Two equal rooms joined by one door

The hard box 0 < x < 10, 0 < y < 3 has a thin hard wall at x = 5, open for 1 < y < 2. Bound the lowest levels of the continuum −∇².

Bounds, including those on the lowest level's shift, are rounded outwards (lower ones down, upper ones up). Gaps and the shift come from the printed numbers.

Without the wall, the first levels are 109π²/900 = 1.195 and 34π²/225 = 1.491407. With the door shut, the first is 34π²/225 = 1.491407. At energy E, the mode sin qy with q = mπ/3 has κ = √(q² − E), and with unit value at the wall and zero at both ends, its slope drops there by D = 2κ coth 5κ.

Weinstein's method lowers the levels by relaxing ψ = 0 on the wall to the single condition ∫gψ dy = 0. Take g = 1 on (0, 0.75), 4 on (0.75, 1), 4 on (2, 2.25) and 1 on (2.25, 3), so that G = ∫g sin qy dy = [1 + 3 cos(3q/4) − 4 cos(q) + 4 cos(2q) − 3 cos(9q/4) − cos(3q)]/q. At E = 1.43:

m | κ | D | G | G²/D ≤
1 | 0.57739i | −4.436 | 2.1416 | −1.033
3 | 2.905 | 5.810 | 1.833 | 0.579
5 | 5.098 | 10.20 | −1.192 | 0.140
7 | 7.232 | 14.46 | 0.306 | 0.007
9 | 9.349 | 18.70 | 1.511 | 0.123
11 | 11.457 | 22.91 | −0.542 | 0.013
13 | 13.56 | 27.12 | −0.459 | 0.008
15 | 15.66 | 31.32 | 0.907 | 0.027
17 | 17.76 | 35.52 | 0.126 | 0.001
19 | 19.86 | 39.72 | −0.314 | 0.003

The modes that the table skips have G = 0. The later terms add at most 0.011, for a total of at most −0.121. A negative total means that the constraint removes the one level below E, so λ₁ ≥ 1.43. From above, let ψ solve −∇²ψ = Eψ in each room. Across the door it is piecewise linear, with 0 at the ends and 1 at 1.5. Its transform is F = [−2 sin(q) + 4 sin(3q/2) − 2 sin(2q)]/q². At E = 1.46:

m | κ | D | F | F²D ≤
1 | 0.6028078i | −9.4005 | 0.48868 | −2.244
3 | 2.900 | 5.800 | −0.4053 | 0.953
5 | 5.095 | 10.19 | 0.2723 | 0.756
7 | 7.230 | 14.46 | −0.139 | 0.280
9 | 9.347 | 18.69 | 0.045 | 0.038
11 | 11.456 | 22.91 | −0.004 | 0.001
13 | 13.56 | 27.12 | 0.003 | 0.001
15 | 15.66 | 31.32 | −0.016 | 0.009
17 | 17.76 | 35.52 | 0.0236 | 0.020
19 | 19.86 | 39.72 | −0.019 | 0.015

The modes that the table skips have F = 0. The later terms add at most 0.021, for a total of at most −0.15. This has the sign of ∫|∇ψ|² − Eψ², so λ₁ ≤ 1.46. With several functions of each kind the sums become matrices, whose negative eigenvalues count the levels. The first row below starts afresh, with a constant g on each piece of wall and a single hat function in each door, and later rows subdivide these, most finely near the wall's tips. Levels that the first row already fixes to within 0.05% are left out.

functions g, ψ | λ₁ | λ₃ | λ₅ | λ₁'s gap/shift | time
2, 1 | 1.408 to 1.458 | 2.36 to 2.54 | 3.98 to 4.34 | 106% | 0.1 s
6, 3 | 1.437 to 1.451 | 2.461 to 2.510 | 4.170 to 4.268 | 30% | 0.2 s
12, 7 | 1.4423 to 1.4456 | 2.479 to 2.492 | 4.207 to 4.232 | 7.0% | 0.2 s
26, 17 | 1.44381 to 1.44406 | 2.485 to 2.487 | 4.218 to 4.220 | 0.53% | 0.3 s

The shift of λ₁ from the shut room is 0.04734 to 0.04760, and the table divides by the first. This shift is also the splitting from the lowest odd state, since that ignores the door.